Anticommuting sets for a cluster–Ising model on a star with four arms

Each site has a spin ½ with Pauli matrices X, Y, Z, and a string is a product of these. Enclose the lowest eigenvalue E₀ of
  (a) H = −X₁Z₂Z₃Z₄Z₅ − 2Z₁X₂ − Z₁X₃ − 2Z₁X₄ − 2Z₁X₅ − Y₁Y₂ − 2Y₁Y₃ − Y₁Y₄ − Y₁Y₅
  (b) H = −X₁Z₂Z₃Z₄Z₅ − Z₁X₂ − Z₁X₃ − Z₁X₄ − Z₁X₅ + 2Z₁Z₂ + 2Z₁Z₃ + 2Z₁Z₄ + 2Z₁Z₅

Bounds are rounded outwards (lower ones down, upper ones up). Percentages come from the rounded numbers as printed.

(a) Giving each term its own lowest eigenvalue, E₀ ≥ −13. These terms anticommute:
  Z₁X₂ with Y₁Y₃, Y₁Y₄, Y₁Y₅
  Z₁X₃ with Y₁Y₂, Y₁Y₄, Y₁Y₅
  Z₁X₄ with Y₁Y₂, Y₁Y₃, Y₁Y₅
  Z₁X₅ with Y₁Y₂, Y₁Y₃, Y₁Y₄
A sum Σ aP of mutually anticommuting strings squares to Σ a², so it is at least −√(Σ a²). Splitting the terms into such groups,
  −2Z₁X₂ − 2Y₁Y₃ ≥ −√(4 + 4) = −2√2
  −Y₁Y₂ − Z₁X₃ ≥ −√(1 + 1) = −√2
  −2Z₁X₄ − Y₁Y₅ ≥ −√(4 + 1) = −√5
  −Y₁Y₄ − 2Z₁X₅ ≥ −√(1 + 4) = −√5
  −X₁Z₂Z₃Z₄Z₅ ≥ −1
and E₀ ≥ −1 − 3√2 − 2√5 ≥ −9.7148.

Putting a = ⟨P⟩ gives Σ⟨P⟩² ≤ 1 on any such set. These inequalities can be added with weights, even where the sets overlap. The weighted sets
  5 × {Z₁X₃, Y₁Y₂}
  10 × {Z₁X₂, Y₁Y₃}
  2 × {Z₁X₄, Y₁Y₂}
  1 × {Z₁X₄, Y₁Y₃}
  3 × {Z₁X₅, Y₁Y₃}
  7 × {Z₁X₅, Y₁Y₄}
  4 × {X₁Z₂Z₃Z₄Z₅}
  7 × {Z₁X₄, Y₁Y₅}
add up to 4⟨X₁Z₂Z₃Z₄Z₅⟩² + 10⟨Z₁X₂⟩² + 5⟨Z₁X₃⟩² + 10⟨Z₁X₄⟩² + 10⟨Z₁X₅⟩² + 7⟨Y₁Y₂⟩² + 14⟨Y₁Y₃⟩² + 7⟨Y₁Y₄⟩² + 7⟨Y₁Y₅⟩² ≤ 39. By Cauchy–Schwarz, with each squared coupling divided by its coefficient in that sum,
  ⟨H⟩² ≤ 39·(1/4 + 4/10 + 1/5 + 4/10 + 4/10 + 1/7 + 4/14 + 1/7 + 1/7) = 12909/140,
so E₀ ≥ −9.6025.

For an upper bound, start from the state with Z₁X₂ = Z₁X₃ = Z₁X₄ = Z₁X₅ = X₁Z₂Z₃Z₄Z₅ = 1. With c = cos θ and s = sin θ, U = exp(iθG/2) has U†PU = cP + i·sPG if P anticommutes with G. Apply U in turn for
  G = X₁Y₃X₄, c₁ = 24/25, s₁ = 7/25
  G = X₁Y₂X₃, c₂ = 40/41, s₂ = 9/41
  G = X₁X₃Y₄, c₃ = 40/41, s₃ = 9/41
  G = X₁X₃Y₅, c₄ = 40/41, s₄ = 9/41
Only products of the fixed strings have nonzero means in the starting state, so ⟨X₁Z₂Z₃Z₄Z₅⟩ = 1, ⟨Z₁X₂⟩ = c₁c₃c₄ = 1536/1681, ⟨Z₁X₃⟩ = c₂c₃c₄ = 64000/68921, ⟨Z₁X₄⟩ = c₁c₂c₄ = 1536/1681, ⟨Z₁X₅⟩ = c₁c₂c₃ = 1536/1681, ⟨Y₁Y₂⟩ = s₂c₃c₄ = 14400/68921, ⟨Y₁Y₃⟩ = s₁ = 7/25, ⟨Y₁Y₄⟩ = c₂s₃c₄ = 14400/68921, ⟨Y₁Y₅⟩ = c₂c₃s₄ = 14400/68921. This gives ⟨H⟩ = −1 − 2·(1536/1681) − 64000/68921 − 2·(1536/1681) − 2·(1536/1681) − 14400/68921 − 2·(7/25) − 14400/68921 − 14400/68921 ≤ −8.5978.

Hence −9.6025 ≤ E₀ ≤ −8.5978, a gap of 12% of the trial energy's depth below the spectrum's mean (at 0). Numerically (uncertified) E₀ ≈ −8.7035, so the lower bound has 89% of the slack. In the numerical ground state the sets have Σ⟨P⟩² ≈ 0.86, 0.90, 0.83, 0.90, 0.90, 0.83, 1.00, 0.83. Equality in the bound would need, among other things, ⟨Y₁Y₃⟩ ≈ 0.58, ⟨Y₁Y₂⟩ ≈ 0.58 and ⟨Y₁Y₄⟩ ≈ 0.58, where that state has 0.38, 0.28 and 0.28.

(b) Term by term, E₀ ≥ −13. These terms anticommute:
  X₁Z₂Z₃Z₄Z₅ with Z₁Z₂, Z₁Z₃, Z₁Z₄, Z₁Z₅
  Z₁X₂ with Z₁Z₂
  Z₁X₃ with Z₁Z₃
  Z₁X₄ with Z₁Z₄
  Z₁X₅ with Z₁Z₅
Grouping the terms,
  2Z₁Z₂ − X₁Z₂Z₃Z₄Z₅ ≥ −√(4 + 1) = −√5
  −Z₁X₃ + 2Z₁Z₃ ≥ −√(1 + 4) = −√5
  −Z₁X₄ + 2Z₁Z₄ ≥ −√(1 + 4) = −√5
  −Z₁X₅ + 2Z₁Z₅ ≥ −√(1 + 4) = −√5
  −Z₁X₂ ≥ −1
and E₀ ≥ −1 − 4√5 ≥ −9.9443.

The weighted sets
  4 × {Z₁X₂, Z₁Z₂}
  4 × {Z₁X₃, Z₁Z₃}
  4 × {Z₁X₄, Z₁Z₄}
  4 × {Z₁X₅, Z₁Z₅}
  1 × {X₁Z₂Z₃Z₄Z₅, Z₁Z₂}
  1 × {X₁Z₂Z₃Z₄Z₅, Z₁Z₃}
  1 × {X₁Z₂Z₃Z₄Z₅, Z₁Z₄}
  1 × {X₁Z₂Z₃Z₄Z₅, Z₁Z₅}
add up to 4⟨X₁Z₂Z₃Z₄Z₅⟩² + 4⟨Z₁X₂⟩² + 4⟨Z₁X₃⟩² + 4⟨Z₁X₄⟩² + 4⟨Z₁X₅⟩² + 5⟨Z₁Z₂⟩² + 5⟨Z₁Z₃⟩² + 5⟨Z₁Z₄⟩² + 5⟨Z₁Z₅⟩² ≤ 20. By Cauchy–Schwarz,
  ⟨H⟩² ≤ 20·(1/4 + 1/4 + 1/4 + 1/4 + 1/4 + 4/5 + 4/5 + 4/5 + 4/5) = 89,
so E₀ ≥ −√89 ≥ −9.4340.

For an upper bound, take these blocks side by side (unnormalized, with Z = 1 on ↑):
  |↑⟩ on site 1, with ⟨X₁⟩ = 0, ⟨Z₁⟩ = 1
  |↑⟩ + 4|↓⟩ on site 2, with ⟨X₂⟩ = 8/17, ⟨Z₂⟩ = −15/17
  |↑⟩ + 4|↓⟩ on site 3, with ⟨X₃⟩ = 8/17, ⟨Z₃⟩ = −15/17
  |↑⟩ + 4|↓⟩ on site 4, with ⟨X₄⟩ = 8/17, ⟨Z₄⟩ = −15/17
  |↑⟩ + 4|↓⟩ on site 5, with ⟨X₅⟩ = 8/17, ⟨Z₅⟩ = −15/17
A term's mean is the product of its parts' means in the blocks. This gives ⟨H⟩ = −8/17 − 8/17 − 8/17 − 8/17 + 2·(−15/17) + 2·(−15/17) + 2·(−15/17) + 2·(−15/17) = −152/17 ≤ −8.9411.

Hence −9.4340 ≤ E₀ ≤ −8.9411, a gap of 5.5% of the trial energy's depth below the spectrum's mean (at 0). Numerically E₀ ≈ −9.0606, so the lower bound has 76% of the slack. In the ground state the sets have Σ⟨P⟩² ≈ 0.99, 0.99, 0.99, 0.99, 0.79, 0.79, 0.79, 0.79. Equality in the bound would need, among other things, ⟨X₁Z₂Z₃Z₄Z₅⟩ ≈ 0.53, ⟨Z₁X₂⟩ ≈ 0.53 and ⟨Z₁X₃⟩ ≈ 0.53, where that state has 0.19, 0.49 and 0.49.